An exotic atom with one τ⁻, one K⁻, two π⁻ and one μ⁻ around a charge 6

One τ⁻, one K⁻, two π⁻ and one μ⁻, with masses rounded to 17, 14/3, 4/3 and 1, move in the continuum around a fixed point charge, with Coulomb forces alone: H = Σ (pᵢ²/(2mᵢ) − 6/rᵢ) + Σ 1/rᵢⱼ. The π⁻ are bosons. Bound the lowest energy E.

Final and intermediate bounds are rounded outwards (lower ones down, upper ones up). Gaps come from the printed bounds.

1. No repulsion. The 1s orbitals have exponents 102, 28, 8 and 6 and energies −306, −84, −24 and −18, so E ≥ −306 − 84 − 2·24 − 18 = −456.

2. Pair projections. By Cauchy–Schwarz, 1/rᵢⱼ is at least 1/⟨rᵢⱼ⟩ times the projector on both being in 1s. For 1s exponents a and b, ⟨r⟩ = 3/(2a) + 3/(2b) − (3a² + 7ab + 3b²)/(2(a + b)³). With lengths in units of 1/6:
τ⁻K⁻: ⟨r⟩ = 3/34 + 3/(28/3) − (3·17² + 7·17·(14/3) + 3·(14/3)²)/(2·(65/3)³) ≤ 0.3366, and 6/0.3366 ≥ 17.825
τ⁻π⁻: ⟨r⟩ = 3/34 + 3/(8/3) − (3·17² + 7·17·(4/3) + 3·(4/3)²)/(2·(55/3)³) ≤ 1.130, and 6/1.130 ≥ 5.309
τ⁻μ⁻: ⟨r⟩ = 3/34 + 3/2 − (3·17² + 7·17 + 3·1²)/(2·18³) ≤ 1.504, and 6/1.504 ≥ 3.989
K⁻π⁻: ⟨r⟩ = 3/(28/3) + 3/(8/3) − (3·(14/3)² + 7·(14/3)·(4/3) + 3·(4/3)²)/(2·6³) ≤ 1.183, and 6/1.183 ≥ 5.071
K⁻μ⁻: ⟨r⟩ = 3/(28/3) + 3/2 − (3·(14/3)² + 7·(14/3) + 3·1²)/(2·(17/3)³) ≤ 1.544, and 6/1.544 ≥ 3.886
π⁻π⁻: ⟨r⟩ = 35/(16·(4/3)) ≤ 1.641, and 6/1.641 ≥ 3.656
π⁻μ⁻: ⟨r⟩ = 3/(8/3) + 3/2 − (3·(4/3)² + 7·(4/3) + 3·1²)/(2·(7/3)³) ≤ 1.930, and 6/1.930 ≥ 3.108
Leaving 1s costs at least 229.5 for τ⁻, 63 for K⁻, 18 for π⁻ and 13.5 for μ⁻. The projectors commute, so it's enough to list the extra energy by how many of each species stay in 1s:
(1, 1, 2, 1): 17.825 + 2·5.309 + 3.989 + 2·5.071 + 3.886 + 3.656 + 2·3.108 = 56.332
(1, 1, 2, 0): 13.5 + 17.825 + 2·5.309 + 2·5.071 + 3.656 = 55.741
(1, 1, 1, 1): 18 + 17.825 + 5.309 + 3.989 + 5.071 + 3.886 + 3.108 = 57.188
(1, 1, 1, 0): 18 + 13.5 + 17.825 + 5.309 + 5.071 = 59.705
(1, 1, 0, 1): 2·18 + 17.825 + 3.989 + 3.886 = 61.7
(1, 1, 0, 0): 2·18 + 13.5 + 17.825 = 67.325
(1, 0, 2, 1): 63 + 2·5.309 + 3.989 + 3.656 + 2·3.108 = 87.479
(0, 1, 2, 1): 229.5 + 2·5.071 + 3.886 + 3.656 + 2·3.108 = 253.4
In all other cases the excitations alone cost more than the first row. The least is at (1, 1, 2, 0), so E ≥ −456 + 55.741 ≥ −400.26.

3. A trial state. The orbital e^(−ar) has ⟨p²⟩ = a² and ⟨1/r⟩ = a, and repels e^(−br) by ab(a² + 3ab + b²)/(a + b)³. Use e^(−102r) for τ⁻, e^(−24r) for K⁻, e^(−5r) for π⁻ and e^(−3r) for μ⁻.
τ⁻: 102²/34 − 6·102 = −306
K⁻: 24²/(28/3) − 6·24 ≤ −82.28
π⁻: 5²/(8/3) − 6·5 ≤ −20.62
μ⁻: 3²/2 − 6·3 = −13.5
τ⁻K⁻: ⟨1/r⟩ = 102·24·(102² + 3·102·24 + 24²)/126³ ≤ 22.425
τ⁻π⁻: ⟨1/r⟩ = 102·5·(102² + 3·102·5 + 5²)/107³ ≤ 4.979
τ⁻μ⁻: ⟨1/r⟩ = 102·3·(102² + 3·102·3 + 3²)/105³ ≤ 2.996
K⁻π⁻: ⟨1/r⟩ = 24·5·(24² + 3·24·5 + 5²)/29³ ≤ 4.729
K⁻μ⁻: ⟨1/r⟩ = 24·3·(24² + 3·24·3 + 3²)/27³ ≤ 2.931
π⁻π⁻: ⟨1/r⟩ = 5·5/8 = 3.125
π⁻μ⁻: ⟨1/r⟩ = 5·3·(5² + 3·5·3 + 3²)/8³ ≤ 2.315
E ≤ −306 − 82.28 − 2·20.62 − 13.5 + 22.425 + 2·4.979 + 2.996 + 2·4.729 + 2.931 + 3.125 + 2·2.315 ≤ −387.49.

Result: −400.26 ≤ E ≤ −387.49. The gap is 18.6% of the trial energy's rise above step 1, 68.51. The trial orbitals correspond to charges of about 6.00 for τ⁻, 5.14 for K⁻, 3.75 for π⁻ and 3.00 for μ⁻. Step 2 is limited by the escape of one μ⁻ from 1s, which saves 0.591 against (1, 1, 2, 1).

Second case. One τ⁻, one K⁻, two π⁻ and one μ⁻, with masses rounded to 17, 14/3, 4/3 and 1, move in the continuum around a fixed point charge, with Coulomb forces alone: H = Σ (pᵢ²/(2mᵢ) − 8/rᵢ) + Σ 1/rᵢⱼ.

1. No repulsion. The 1s orbitals have exponents 136, 112/3, 32/3 and 8 and energies −544, −448/3, −128/3 and −32, so E ≥ −544 − 448/3 − 2·(128/3) − 32 = −2432/3 ≥ −810.7.

2. Pair projections. With lengths in units of 1/8:
τ⁻K⁻: ⟨r⟩ = 3/34 + 3/(28/3) − (3·17² + 7·17·(14/3) + 3·(14/3)²)/(2·(65/3)³) ≤ 0.3366, and 8/0.3366 ≥ 23.76
τ⁻π⁻: ⟨r⟩ = 3/34 + 3/(8/3) − (3·17² + 7·17·(4/3) + 3·(4/3)²)/(2·(55/3)³) ≤ 1.130, and 8/1.130 ≥ 7.07
τ⁻μ⁻: ⟨r⟩ = 3/34 + 3/2 − (3·17² + 7·17 + 3·1²)/(2·18³) ≤ 1.504, and 8/1.504 ≥ 5.31
K⁻π⁻: ⟨r⟩ = 3/(28/3) + 3/(8/3) − (3·(14/3)² + 7·(14/3)·(4/3) + 3·(4/3)²)/(2·6³) ≤ 1.183, and 8/1.183 ≥ 6.76
K⁻μ⁻: ⟨r⟩ = 3/(28/3) + 3/2 − (3·(14/3)² + 7·(14/3) + 3·1²)/(2·(17/3)³) ≤ 1.544, and 8/1.544 ≥ 5.18
π⁻π⁻: ⟨r⟩ = 35/(16·(4/3)) ≤ 1.641, and 8/1.641 ≥ 4.87
π⁻μ⁻: ⟨r⟩ = 3/(8/3) + 3/2 − (3·(4/3)² + 7·(4/3) + 3·1²)/(2·(7/3)³) ≤ 1.930, and 8/1.930 ≥ 4.14
Leaving 1s costs at least 408 for τ⁻, 112 for K⁻, 32 for π⁻ and 24 for μ⁻.
(1, 1, 2, 1): 23.76 + 2·7.07 + 5.31 + 2·6.76 + 5.18 + 4.87 + 2·4.14 = 75.06
(1, 1, 2, 0): 24 + 23.76 + 2·7.07 + 2·6.76 + 4.87 = 80.29
(1, 1, 1, 1): 32 + 23.76 + 7.07 + 5.31 + 6.76 + 5.18 + 4.14 = 84.22
(1, 1, 1, 0): 32 + 24 + 23.76 + 7.07 + 6.76 = 93.59
(1, 1, 0, 1): 2·32 + 23.76 + 5.31 + 5.18 = 98.25
(1, 0, 2, 1): 112 + 2·7.07 + 5.31 + 4.87 + 2·4.14 = 144.6
(0, 1, 2, 1): 408 + 2·6.76 + 5.18 + 4.87 + 2·4.14 = 439.85
In all other cases the excitations alone cost more than the first row. The least is at (1, 1, 2, 1), so E ≥ −2432/3 + 75.06 ≥ −735.7.

3. A trial state. Use e^(−136r) for τ⁻, e^(−33r) for K⁻, e^(−8r) for π⁻ and e^(−5r) for μ⁻.
τ⁻: 136²/34 − 8·136 = −544
K⁻: 33²/(28/3) − 8·33 ≤ −147.3
π⁻: 8²/(8/3) − 8·8 = −40
μ⁻: 5²/2 − 8·5 = −27.5
τ⁻K⁻: ⟨1/r⟩ = 136·33·(136² + 3·136·33 + 33²)/169³ ≤ 30.73
τ⁻π⁻: ⟨1/r⟩ = 136·8·(136² + 3·136·8 + 8²)/144³ ≤ 7.96
τ⁻μ⁻: ⟨1/r⟩ = 136·5·(136² + 3·136·5 + 5²)/141³ ≤ 4.99
K⁻π⁻: ⟨1/r⟩ = 33·8·(33² + 3·33·8 + 8²)/41³ ≤ 7.46
K⁻μ⁻: ⟨1/r⟩ = 33·5·(33² + 3·33·5 + 5²)/38³ ≤ 4.84
π⁻π⁻: ⟨1/r⟩ = 5·8/8 = 5
π⁻μ⁻: ⟨1/r⟩ = 8·5·(8² + 3·8·5 + 5²)/13³ ≤ 3.81
E ≤ −544 − 147.3 − 2·40 − 27.5 + 30.73 + 2·7.96 + 4.99 + 2·7.46 + 4.84 + 5 + 2·3.81 ≤ −714.7.

Result: −735.7 ≤ E ≤ −714.7. The gap is 21.9% of the trial energy's rise above step 1, 96. The trial orbitals correspond to charges of about 8.00 for τ⁻, 7.07 for K⁻, 6.00 for π⁻ and 5.00 for μ⁻.

Third case. One τ⁻, one K⁻, two π⁻ and one μ⁻, with masses rounded to 17, 14/3, 4/3 and 1, move in the continuum around a fixed point charge, with Coulomb forces alone: H = Σ (pᵢ²/(2mᵢ) − 10/rᵢ) + Σ 1/rᵢⱼ.

1. No repulsion. The 1s orbitals have exponents 170, 140/3, 40/3 and 10 and energies −850, −700/3, −200/3 and −50, so E ≥ −850 − 700/3 − 2·(200/3) − 50 = −3800/3 ≥ −1266.7.

2. Pair projections. With lengths in units of 1/10:
τ⁻K⁻: ⟨r⟩ = 3/34 + 3/(28/3) − (3·17² + 7·17·(14/3) + 3·(14/3)²)/(2·(65/3)³) ≤ 0.3366, and 10/0.3366 ≥ 29.70
τ⁻π⁻: ⟨r⟩ = 3/34 + 3/(8/3) − (3·17² + 7·17·(4/3) + 3·(4/3)²)/(2·(55/3)³) ≤ 1.130, and 10/1.130 ≥ 8.84
τ⁻μ⁻: ⟨r⟩ = 3/34 + 3/2 − (3·17² + 7·17 + 3·1²)/(2·18³) ≤ 1.504, and 10/1.504 ≥ 6.64
K⁻π⁻: ⟨r⟩ = 3/(28/3) + 3/(8/3) − (3·(14/3)² + 7·(14/3)·(4/3) + 3·(4/3)²)/(2·6³) ≤ 1.183, and 10/1.183 ≥ 8.45
K⁻μ⁻: ⟨r⟩ = 3/(28/3) + 3/2 − (3·(14/3)² + 7·(14/3) + 3·1²)/(2·(17/3)³) ≤ 1.544, and 10/1.544 ≥ 6.47
π⁻π⁻: ⟨r⟩ = 35/(16·(4/3)) ≤ 1.641, and 10/1.641 ≥ 6.09
π⁻μ⁻: ⟨r⟩ = 3/(8/3) + 3/2 − (3·(4/3)² + 7·(4/3) + 3·1²)/(2·(7/3)³) ≤ 1.930, and 10/1.930 ≥ 5.18
Leaving 1s costs at least 637.5 for τ⁻, 175 for K⁻, 50 for π⁻ and 37.5 for μ⁻.
(1, 1, 2, 1): 29.70 + 2·8.84 + 6.64 + 2·8.45 + 6.47 + 6.09 + 2·5.18 = 93.84
(1, 1, 2, 0): 37.5 + 29.70 + 2·8.84 + 2·8.45 + 6.09 = 107.87
(1, 1, 1, 1): 50 + 29.70 + 8.84 + 6.64 + 8.45 + 6.47 + 5.18 = 115.28
(1, 1, 1, 0): 50 + 37.5 + 29.70 + 8.84 + 8.45 = 134.49
(1, 0, 2, 1): 175 + 2·8.84 + 6.64 + 6.09 + 2·5.18 = 215.77
(0, 1, 2, 1): 637.5 + 2·8.45 + 6.47 + 6.09 + 2·5.18 = 677.32
In all other cases the excitations alone cost more than the first row. The least is at (1, 1, 2, 1), so E ≥ −3800/3 + 93.84 = −87962/75 ≥ −1172.9.

3. A trial state. Use e^(−170r) for τ⁻, e^(−43r) for K⁻, e^(−10r) for π⁻ and e^(−7r) for μ⁻.
τ⁻: 170²/34 − 10·170 = −850
K⁻: 43²/(28/3) − 10·43 ≤ −231.8
π⁻: 10²/(8/3) − 10·10 = −62.5
μ⁻: 7²/2 − 10·7 = −45.5
τ⁻K⁻: ⟨1/r⟩ = 170·43·(170² + 3·170·43 + 43²)/213³ ≤ 39.85
τ⁻π⁻: ⟨1/r⟩ = 170·10·(170² + 3·170·10 + 10²)/180³ ≤ 9.94
τ⁻μ⁻: ⟨1/r⟩ = 170·7·(170² + 3·170·7 + 7²)/177³ ≤ 6.98
K⁻π⁻: ⟨1/r⟩ = 43·10·(43² + 3·43·10 + 10²)/53³ ≤ 9.36
K⁻μ⁻: ⟨1/r⟩ = 43·7·(43² + 3·43·7 + 7²)/50³ ≤ 6.75
π⁻π⁻: ⟨1/r⟩ = 5·10/8 = 6.25
π⁻μ⁻: ⟨1/r⟩ = 10·7·(10² + 3·10·7 + 7²)/17³ ≤ 5.12
E ≤ −850 − 231.8 − 2·62.5 − 45.5 + 39.85 + 2·9.94 + 6.98 + 2·9.36 + 6.75 + 6.25 + 2·5.12 ≤ −1143.6.

Result: −1172.9 ≤ E ≤ −1143.6. The gap is 23.8% of the trial energy's rise above step 1, 123.1. The trial orbitals correspond to charges of about 10.0 for τ⁻, 9.21 for K⁻, 7.50 for π⁻ and 7.00 for μ⁻.